Delsarte–Yudin and Cohn–Woo three-point bounds for 37 particles on the sphere S¹⁵ with the Yukawa repulsion exp(−2r)/r

N = 37 classical particles lie on the unit sphere in ℝ¹⁶, and r is the chord between two. The energy E sums exp(−2r)/r over all 666 pairs, and E₀ is its minimum.

Bounds are rounded outwards (lower ones down, upper ones up). The percentages that pairs and triples leave or close come from the printed bounds, and shares of the slack are rounded so that they add up.

Write exp(−2r)/r as f(t), with t = x·y = 1 − r²/2. The zonal polynomials of S¹⁵ are P₁ = t, P₂ = (16t² − 1)/15, P₃ = (6t³ − t)/5, P₄ = (120t⁴ − 36t² + 1)/85, … By the addition theorem, each structure factor S_k = 1 + (2/37) Σ_pairs P_k(t) is a sum of squares. For h = Σ c_k P_k,
E = 684.5 c₀ − 18.5 h(1) + Σ_pairs (f − h) + 18.5 Σ_(k≥1) c_k S_k,
so E₀ ≥ 684.5 c₀ − 18.5 h(1) if h ≤ f and c₁, c₂, … ≥ 0.

Where should h touch f? The uniform moments are ⟨t^j⟩ = 0, 1/16, 0, 1/96, … If S₁ to S_m vanished, a particle's 36 partners would have Σ t^j = 37⟨t^j⟩ − 1 = −1, 21/16, −1, −59/96, … up to j = m. Rule m, the Gauss or Radau quadrature for these sums, puts w partners at each root t of a polynomial. As f's derivatives are nonnegative, its Hermite interpolant there is an h ≤ f. Each has c_k ≥ 0, and proves E₀ ≥ 18.5 Σ w f. The last column is the rule's own 1 + Σ w P_(m+1)(t), which no real configuration can make negative. All entries are calculated from the unrounded t and w.
m | polynomial | t (w) | f(t) | lower bound | S_(m+1)
1 | 36t + 1 | −1/36 (36) | 0.03965 | 26.40 | −1.4
2 | (t + 1)(112t − 1) | −1 (1.31), 0.009 (34.69) | 0.009158, 0.04252 | 27.507 | −0.37
3 | 64t² + 48t − 1 | −0.770 (2.19), 0.020 (33.81) | 0.01233, 0.04346 | 27.683 | 2.0
At m = 4, the rule has a root outside (−1, 1). Rule 3 has S₅ = 0.70, S₆ = 1.1, S₇ = 0.91, S₈ = 1.1, S₉ = 1.0, and nothing negative up to k = 16, so by duality those degrees add nothing.

For an explicit h of degree 3, round the nodes to −0.8, −0.8, 0, 0 (doubled where h is tangent). Calculated unrounded and shown to 6 decimals, f's divided differences are
order 0: 0.011853, 0.011853, 0.041794, 0.041794
order 1: 0.015786, 0.037427, 0.080003
order 2: 0.027051, 0.05322
order 3: 0.032712
h = 0.011853 + 0.015786(t + 0.8) + 0.027051(t + 0.8)² + 0.032712(t + 0.8)²t
= 0.041794 + 0.080003t + 0.07939t² + 0.032712t³
= 0.046756 + 0.085455 P₁ + 0.074428 P₂ + 0.02726 P₃.
Here f − h = (t + 0.8)²t² f⁽⁴⁾(ξ)/24 ≥ 0, h(1) = 0.2339 and E₀ ≥ 27.67.

Could real particles follow rule 3? Call its shells A, B. The polynomials ℓ_a = Σ ℓ_ak P_k that are 1 on shell a and 0 on the others are 0.0257 − 1.2649 P₁, 0.9743 + 1.2649 P₁. Sums of their products would be uniform averages, so a pair in shell c, at t, would carry 37 Σ ℓ_ak ℓ_bk P_k(t)/n_k − ℓ_a(1)δ_bc − ℓ_b(1)δ_ac triangles with the other sides a and b, where n_k = 1, 16 counts harmonics. The table uses the unrounded t and ℓ.
ab on c | Gram determinant | count
AA on A | −1.694 | −0.347
AB on A | −0.163 | 1.536
BB on A | 0.405 | 32.276
AA on B | −0.163 | 0.099
AB on B | 0.405 | 2.089
BB on B | 0.999 | 30.722
The count is negative for AA on A. The count is positive, although a negative determinant forbids the triangle, for AB on A and AA on B. About one particle, each of its B partners would see others at azimuthal cosines −0.771 (×2.089), 0.02 (×30.722), so (from the unrounded values) their structure factors on S¹⁴ would start 0, 0, 0.05, 1.93, 0.73, 1.05.

For three distinct particles x, y, z let u = x·y, v = x·z, p = y·z − uv and q = (1 − u²)(1 − v²). The zonal polynomials of the azimuths about x become Q₀ = 1, Q₁ = p, Q₂ = (15p² − q)/14, Q₃ = (17p³ − 3pq)/14, Q₄ = (323p⁴ − 102p²q + 3q²)/224, Q₅ = (399p⁵ − 190p³q + 15pq²)/224, … Averaged over triples, M_k[i, j] = 35⟨u^i v^j Q_k⟩ + ⟨u^(i+j) (1 − u²)^k⟩ is positive semidefinite, by the same addition theorem, and the Gram determinant requires q ≥ p². A semidefinite program adds this up to total degree D, and interval arithmetic verifies its bound.
D | moments | nearest shells t (w) with w > 0.06, uncertified | lower bound | seconds
6 | 22 | −1 (0.3), −0.72 (2), 0.02 (33.6), 0.33 (0.1) | 27.710 | 0.3
8 | 40 | −1 (0.1), −0.85 (1.4), −0.22 (3.1), 0.03 (31.3) | 27.7754 | 1.0
10 | 66 | −1 (0.5), −0.77 (1), −0.34 (0.5), −0.02 (25.3), 0.12 (8.7) | 27.7985 | 2.3
12 | 101 | …, −0.91 (0.2), −0.69 (0.9), −0.19 (1.6), 0.0007 (29.4), 0.19 (3.4) | 27.8107 | 5.7
14 | 146 | …, −0.71 (1.3), −0.3 (0.1), −0.001 (31.2), 0.1 (0.8), 0.23 (2.1) | 27.8124 | 13
16 | 203 | …, −0.71 (1.3), −0.39 (0.1), −0.06 (2.8), 0.01 (29.1), 0.22 (2.2) | 27.8126 | 11

The best of 1000 numerical descents has, numerically, 4 kinds of site (20 + 8 + 5 + 4), with t from −1 to 0.309. Its verified energy gives 27.8126 ≤ E₀ ≤ 27.8315. Random positions average 33.157, so the correlation energy (the amount that the upper bound saves) is 5.326. Pairs alone leave 2.8% of the correlation energy. Triples close 18.2% of that at D = 6, 62.2% at D = 8, 77.8% at D = 10, 86.0% at D = 12, 87.1% at D = 14 and 87.3% at D = 16, leaving 0.35%.

At D = 8 the gain over pairs (uncertified) falls to 48% without M₀, 28% without M₁ and 65% without M₂. It stays above 95% without any one of q ≥ p², M₃ and M₄. At D = 16, S₁ to S₅ are 0, 0.0070, 0.030, 2.1, 0.39 in the relaxed optimum (where 0 means under 10⁻⁴) and 0, 0.0024, 0, 2.3, 0.073 in the trial. On the trial, the certificate's slack comes from penalized triangles (39%), M₂ (26%), M₃ (26%), M₀ (7%) and smaller terms (2%). No pair's slack can exceed the gap, so interval bounds on it show that a ground state has every r ≥ 0.44.